Ground-state bootstrap of three planar rotors with dipole-like coupling

The angles φⱼ have period 2π, and nⱼ = −i ∂/∂φⱼ has no cut-off. H = n₁² + n₂² + n₃² + V, with
  V = cos 2φ₁ − 4.5 cos(φ₁ + φ₃) − 1.5 cos(φ₁ − φ₃) − 4 cos 2φ₂ − 4.5 cos(φ₂ + φ₃) − 1.5 cos(φ₂ − φ₃).
Bound the ground energy E₀ on both sides.

Bounds are rounded outwards (lower ones down, upper ones up). Gaps and growth factors come from the printed numbers.

The ground state is invariant under (φ₁, φ₂, φ₃) → (−φ₁, −φ₂, −φ₃) and (φ₁, φ₂, φ₃) → (φ₁ + π, φ₂ + π, φ₃ + π). For an angle θ, write i[H, θ] = 2κm with [θ, m] = i, and V′ = i[m, V]. The stationarity of m sin tθ is the recursion 2κt⟨m cos tθ m⟩ = ⟨V′ sin tθ⟩ − ½κt³⟨cos tθ⟩. For instance, at t = 1:
  θ = 2φ₁: κ = 4, m = 0.5n₁, V′ = −sin 2φ₁ + 2.25 sin(φ₁ + φ₃) + 0.75 sin(φ₁ − φ₃)
    ⟨m cos θ m⟩ = (−4 − 16⟨cos 2φ₁⟩ + 3⟨cos(φ₁ + φ₃)⟩ + 9⟨cos(φ₁ − φ₃)⟩ + 4⟨cos 4φ₁⟩ − 9⟨cos(3φ₁ + φ₃)⟩ − 3⟨cos(3φ₁ − φ₃)⟩)/64
  θ = φ₁ + φ₃: κ = 2, m = 0.5n₁ + 0.5n₃, V′ = −sin 2φ₁ + 4.5 sin(φ₁ + φ₃) + 2.25 sin(φ₂ + φ₃) − 0.75 sin(φ₂ − φ₃)
    ⟨m cos θ m⟩ = (18 + 3⟨cos(φ₁ + φ₂)⟩ − 8⟨cos(φ₁ + φ₃)⟩ − 4⟨cos(φ₁ − φ₃)⟩ + 9⟨cos(φ₁ − φ₂)⟩ + 4⟨cos(3φ₁ + φ₃)⟩ − 18⟨cos(2φ₁ + 2φ₃)⟩ − 9⟨cos(φ₁ + φ₂ + 2φ₃)⟩ − 3⟨cos(φ₁ − φ₂ + 2φ₃)⟩)/32
  θ = φ₁ − φ₃: κ = 2, m = 0.5n₁ − 0.5n₃, V′ = −sin 2φ₁ + 1.5 sin(φ₁ − φ₃) − 2.25 sin(φ₂ + φ₃) + 0.75 sin(φ₂ − φ₃)
    ⟨m cos θ m⟩ = (6 + 9⟨cos(φ₁ + φ₂)⟩ − 4⟨cos(φ₁ + φ₃)⟩ − 8⟨cos(φ₁ − φ₃)⟩ + 3⟨cos(φ₁ − φ₂)⟩ + 4⟨cos(3φ₁ − φ₃)⟩ − 6⟨cos(2φ₁ − 2φ₃)⟩ − 3⟨cos(φ₁ + φ₂ − 2φ₃)⟩ − 9⟨cos(φ₁ − φ₂ − 2φ₃)⟩)/32

For a real periodic F, H is the local energy ε = (H exp F)/exp F plus a positive form in the operators ∂ⱼ − ∂ⱼF. Take
  F = −0.1 cos 2φ₁ + 0.8 cos(φ₁ + φ₃) + 0.3 cos(φ₁ − φ₃) + 0.5 cos 2φ₂ + 0.7 cos(φ₂ + φ₃) + 0.4 cos(φ₂ − φ₃)
  ∂₁F = 0.2 sin 2φ₁ − 0.8 sin(φ₁ + φ₃) − 0.3 sin(φ₁ − φ₃)
  ∂₂F = −sin 2φ₂ − 0.7 sin(φ₂ + φ₃) − 0.4 sin(φ₂ − φ₃)
  ∂₃F = −0.8 sin(φ₁ + φ₃) + 0.3 sin(φ₁ − φ₃) − 0.7 sin(φ₂ + φ₃) + 0.4 sin(φ₂ − φ₃)
  ε = −1.9 + 0.6 cos 2φ₁ − 0.53 cos(φ₁ + φ₂) − 2.84 cos(φ₁ + φ₃) − 0.74 cos(φ₁ − φ₃) − 0.68 cos(φ₁ − φ₂) − 2 cos 2φ₂ − 3.5 cos(φ₂ + φ₃) − 1.4 cos(φ₂ − φ₃) + 0.02 cos 4φ₁ − 0.16 cos(3φ₁ + φ₃) − 0.06 cos(3φ₁ − φ₃) + 0.64 cos(2φ₁ + 2φ₃) + 0.09 cos(2φ₁ − 2φ₃) + 0.56 cos(φ₁ + φ₂ + 2φ₃) + 0.12 cos(φ₁ + φ₂ − 2φ₃) + 0.32 cos(φ₁ − φ₂ + 2φ₃) + 0.21 cos(φ₁ − φ₂ − 2φ₃) + 0.5 cos 4φ₂ + 0.7 cos(3φ₂ + φ₃) + 0.4 cos(3φ₂ − φ₃) + 0.49 cos(2φ₂ + 2φ₃) + 0.16 cos(2φ₂ − 2φ₃)
A sum of squares proves ε ≥ −9.64, so E₀ ≥ −9.64.

At level L, an operator O combines products of up to L of V's exponentials, and of up to L − 1 with one nⱼ. Every state has ⟨O†O⟩ ≥ 0, and the ground state is stationary and has ⟨O†[H, O]⟩ ≥ 0 too. The least and greatest ⟨H⟩ that they allow bound E₀, by exactly checked semidefinite duals. The gap is from the lower bound to the best trial energy, relative to the zero-point energy, E₀ − min V ≈ 6.36.

L | operators | lower, from ⟨O†O⟩ alone | lower | upper | gap | seconds
1 | 16 | −9.26 | −9.15 | none | 0.080 | 0.1
2 | 106 | −8.670 | −8.6490 | −6.74 | 0.0011 | 60

Trial states give E₀ ≤ −8.52 (a product state) and E₀ ≤ −8.6419 (all |nⱼ| ≤ 9). With constraints left out at level 2:

restriction | lower | distance from the best trial energy grows by
no exponential multiplies an nⱼ | −8.730 | ×12
only multiples of one term's angle | −8.657 | ×2.1
no new operator uses φ₂ − φ₃ | −8.656 | ×2.0

The constraints bound other means too. The last two columns are uncertified.

mean of | certified at level 2, with ⟨H⟩ ≤ the trial energy | an optimum of ⟨O†O⟩ ≥ 0 at level 1 | product state
cos(φ₁ − φ₃) | [0.6263, 0.6342] | 0.63 | 0.71
cos(φ₁ + φ₃) | [0.7529, 0.7572] | 0.77 | 0.71

Second-order perturbation theory gives −13.38, which is provably too low. The harmonic approximation min V + ½Σω, with min V ≈ −15 and ω ≈ 1.51, 4.90, 6.76, gives −8.415, which is provably too high.